Certified bond orders and spin densities of the indenyl radical in the Pariser–Parr–Pople model

The molecule is C₉H₇, with the SMILES [CH]1C=Cc2ccccc21. Its nine carbons, numbered in that order, have one π orbital each, and the 10 bonds are 1–2–…–9, 1–9 and 4–9. The Hamiltonian is H = −t Σ hᵢⱼ + U Σ nᵢ↑nᵢ↓ + Σ Vᵢⱼ(nᵢ − 1)(nⱼ − 1), where hᵢⱼ = Σσ (c†ᵢσ cⱼσ + h.c.) hops along a bond. Here t = 2.4 eV and U = 11.26 eV. The geometry is idealized as flat, with bonds of 1.4 Å and regular rings. The last sum has each pair of atoms once. At r Å apart, Vᵢⱼ is Ohno's form U/√(1 + (Ur/14.4)²) rounded to 0.01 eV, which at the shortest distances gives 7.59 eV at 1.40 Å, 5.54 eV at 2.265 Å and 5.25 eV at 2.425 Å.

Consider the lowest state of this finite lattice model with nine π electrons and total spin S = Sᶻ = 1/2, or the equal mixture if there are several. We bound its expectation values of 12 local operators X, such as h₆₇, Sᶻ₁, n₁↑n₁↓ and S₁·S₂. A bond's order is ⟨hᵢⱼ⟩/2.

Bounds are rounded outwards (lower ones down, upper ones up, after a tiny safety margin that can shift even round values). Ratios and percentages come from the printed numbers.

The Hückel levels are −5.574, −3.708, −2.864, −1.750, −0.708, 2.164, 3.108, 4.069 and 5.264 eV, so nine free electrons leave an open shell, with one in the orbital at −0.708 eV. Atom by atom, the frontier orbital is (0.54, 0, −0.54, −0.16, 0.34, 0.26, −0.26, −0.34, 0.16) at −0.708 eV. A Lanczos vector of spin 1/2 over 15,876 determinants shows that the lowest doublet has ⟨H⟩ ≤ −20.6491 eV, against −19.5293 eV for the best determinant found, a correlation energy of 1.1198 eV. So that doublet's ⟨X⟩ lies between the least and greatest values over all moments that obey its ceiling on ⟨H⟩, make ⟨A†B⟩ a positive semidefinite matrix, and have ⟨A†Z⟩ = 0 for Z = Σnᵢ − 9 and the total Sᶻ − 1/2 and S⁺. They are also invariant under the symmetry (1↔3, 4↔9, 5↔8, 6↔7). A and B run over 1, cᵢσ, nᵢ, nᵢ↑nᵢ↓, cᵢ↑cᵢ↓ and the spins Sᵢ and the families below, together with adjoints, spin-rotated images and i ↔ j.

level | added | moments | ⟨H⟩ ≥ | room under the ceiling | room/correlation energy | seconds for all X
1 | nᵢ↓cᵢ↑ on the 9 atoms | 375 | −24.5767 | 3.9276 | 351% | 4.2
2 | c†ᵢσ cⱼσ′ and cᵢσ cⱼσ′ on the 10 bonds | 1093 | −22.1415 | 1.4924 | 133% | 35
3 | Sᶻᵢcⱼ↑ + S⁻ᵢcⱼ↓ on the 10 bonds | 1509 | −21.8665 | 1.2174 | 109% | 71
4 | stationarity conditions, ⟨[H, A†B]⟩ = 0, true of any eigenstate, for A and B of the form cᵢ↑ or nᵢ↓cᵢ↑ | 1637 | −21.8654 | 1.2163 | 109% | 100

Each end of each interval on ⟨X⟩ has its own verified certificate.

X | free electrons | level 1 | level 2 | level 3 | level 4 | symmetry-averaged trial state
h₁₂ | 1.318 | [0.05, 1.42] | [0.58, 1.42] | [0.700, 1.414] | [0.716, 1.408] | 1.273
h₁₉ | 0.958 | [−0.29, 1.88] | [0.26, 1.62] | [0.298, 1.542] | [0.357, 1.536] | 0.778
h₄₅ | 1.214 | [−0.09, 1.94] | [0.46, 1.71] | [0.535, 1.668] | [0.539, 1.651] | 1.209
h₄₉ | 1.024 | [−0.70, 1.96] | [0.05, 1.70] | [0.142, 1.641] | [0.153, 1.629] | 1.061
h₆₇ | 1.326 | [−0.63, 2.01] | [0.21, 1.89] | [0.360, 1.844] | [0.361, 1.838] | 1.276
h₆₇ − h₁₉ | 0.368 | [−2.00, 1.94] | [−1.06, 1.29] | [−0.892, 1.228] | [−0.888, 1.177] | 0.498
Sᶻ₁ | 0.147 | [−0.24, 0.35] | [−0.17, 0.32] | [−0.144, 0.315] | [−0.108, 0.293] | 0.216
Sᶻ₂ | 0.000 | [−0.25, 0.50] | [−0.22, 0.41] | [−0.204, 0.364] | [−0.167, 0.306] | −0.060
n₁↑n₁↓ | 0.207 | [−0.01, 0.68] | [0.00, 0.47] | [0.015, 0.431] | [0.035, 0.372] | 0.134
n₂↑n₂↓ | 0.309 | [−0.01, 0.89] | [−0.01, 0.64] | [0.003, 0.601] | [0.017, 0.471] | 0.237
S₁·S₂ | −0.163 | [−0.71, 0.71] | [−0.50, 0.04] | [−0.428, 0.003] | [−0.423, 0.001] | −0.244
S₁·S₉ | −0.083 | [−0.67, 0.67] | [−0.48, 0.15] | [−0.403, 0.086] | [−0.399, 0.084] | −0.080

No level proves that bond 6–7 has a higher order than 1–9, that the interaction lowers ⟨n₁↑n₁↓⟩, that the interaction lowers ⟨S₁·S₂⟩ or that the spin density on atom 2 is negative, as in the trial state. Subtracting level 4's intervals of h₆₇ and h₁₉ would give [−1.175, 1.481], 1.29 times as wide as bounding the difference itself. Stationarity narrows the intervals by 0.5% for h₆₇ up to 24% for n₂↑n₂↓.

A worse trial state raises the ceiling. At level 3 the interval for h₁₉ then grows like this:

ceiling raised by | room | interval | width/√room
0 | 1.2174 | [0.298, 1.542] | 1.1
1 | 2.2174 | [0.057, 1.716] | 1.1
4 | 5.2174 | [−0.475, 1.946] | 1.1
20 | 21.2174 | [−1.848, 2.001] | 0.84

From the first row to the third, the width goes as the room to the power 0.46, near the ½ expected if the least energy at fixed ⟨X⟩ is quadratic in ⟨X⟩.